Sum-rule bounds on the polarizability of H₂BO⁻

H₂BO⁻ is planar (yz), with B–O in that order along the twofold axis z. It has B–H = 1.28 Å, B–O = 1.28 Å and ∠HBO = 124°. Ĥ is the Coulomb Hamiltonian of 8 electrons (8 more are frozen) in 8 orbitals: 1b₂² 5a₁² 1b₁² 2b₂² of Hartree–Fock (RHF) in aug-cc-pVDZ, and the 4 virtual combinations spanning their coupled response to an electric field along x. Its rounded integrals define a finite-basis problem, not the continuum one. Energies are in Eh, with totals counted from E(RHF) = −100.743 Eh. The Fock levels are 1b₂ −0.292 (38% on O), 5a₁ −0.289 (64% on O), 1b₁ −0.202 (76% on O), 2b₂ −0.127 (53% on O), v₁ 0.368, v₂ 0.416, v₃ 0.509 and v₄ 0.882. Percentages are uncertified weights of orbitals on sets of like atoms and, below, of vectors in excitations i → a of the RHF determinant (only the largest are listed).

ψ is the lowest of 468 ¹A₁ states (in C₂v). An excited state n, at ω above it, has strength s = |⟨n|X|ψ⟩|², where X sums the electrons' coordinates. Bound α_xx = 2Σs/ω in atomic units, from the sums m_k = Σsωᵏ, which are expectation values in ψ, and a sharp floor under ω. Bounds are rounded outwards. Widths are taken from the printed bounds; other table entries, intermediate steps and diagnostics use unrounded values.

X takes ψ into 432 excited ¹B₁ states, as 39% 1b₁ → v₁, 22% 1b₂ → v₃ and 16% 2b₂ → v₄. The lowest (96% 1b₁ → v₁) has ω ≥ Δ = 0.327. Both ψ and Δ come from an untimed diagonalization, and are then verified. The sums are m₀ = 4.79131, m₁ = 2.43919, m₂ = 1.37043 and m₃ = 0.848377. Putting every ω at Δ gives Unsöld's α_xx ≤ 2m₀/Δ = 9.5826/0.327 ≈ 29.4. The mean is a₁ = m₁/m₀ = 0.50909, so by convexity α_xx ≥ 9.5826/0.50909 ≈ 18.8. With the variance b₁² = m₂/m₀ − a₁² ≈ 0.02685, the worst case is a 2×2 matrix with elements a₁, b₁ and a* that has one level at Δ. That needs a* = 0.327 + 0.02685/(0.50909 − 0.327) ≈ 0.4745, so α_xx ≤ 9.5826/(0.50909 − 0.02685/0.4745) ≈ 21.2. From m₃ the true element is a₂ ≈ 0.6622, and 9.5826/(0.50909 − 0.02685/0.6622) ≈ 20.45 is a lower bound again. In general the sums through m_2k fix k Lanczos steps, and α_xx = 2m₀/(a₁ − b₁²/(a₂ − b₂²/…)). As the derivatives of 1/ω alternate in sign, this is too low when cut off after a_k (Gauss), and too high when closed by the a* that puts a pole at Δ (Radau):
k | a_k | b_k | a* | α_xx ≥ | ≤ | width/middle
1 | 0.5091 | 0.1639 | 0.4745 | 18.8 | 21.2 | 12%
2 | 0.6622 | 0.3086 | 0.8343 | 20.45 | 20.83 | 1.8%
3 | 1.294 | 0.5867 | 1.076 | 20.676 | 20.764 | 0.42%
4 | 1.784 | 0.9029 | 1.478 | 20.721 | 20.749 | 0.14%
5 | 2.191 | 1.110 | 2.057 | 20.7370 | 20.7460 | 0.043%
6 | 3.066 | 1.093 | 1.511 | 20.7420 | 20.7447 | 0.013%

The 6 steps take 1 ms. At k = 2, Gauss puts the rounded strengths 3.410 at 0.405 and 1.382 at 0.767, and Radau 1.780 at 0.327, 2.862 at 0.592 and 0.150 at 1.086. The uncertified spectrum's main lines are 1.41 at 0.328 (96% 1b₁ → v₁), 0.556 at 0.470 (97% 5a₁ → v₂) and 1.52 at 0.564 (96% 1b₂ → v₃). Radau's pole at Δ gives 52% of its bound, and the real level 42% of α_xx. The upper side has 22% of the unrounded slack. The oscillator strengths sum to 2m₁ = 4.88, against 8 active electrons.

For comparison, coupled Hartree–Fock with all electrons and all of aug-cc-pVDZ gives α_xx = 23.4 (uncertified). At a frequency ν < 0.327, 2/ω becomes 1/(ω − ν) + 1/(ω + ν). At k = 6, the ν² coefficient of α_xx lies in [124.46, 124.86], and α_xx(ν) in:
ν | k = 1 | k = 2 | k = 6
0.098 | [19.5, 22.7] | [21.56, 22.18] | [22.0303, 22.0383]
0.2 | [22.2, 29.9] | [26.1, 28.6] | [27.952, 28.044]
0.29 | [27.8, 71.5] | [38.8, 64.1] | [54.9, 58.9]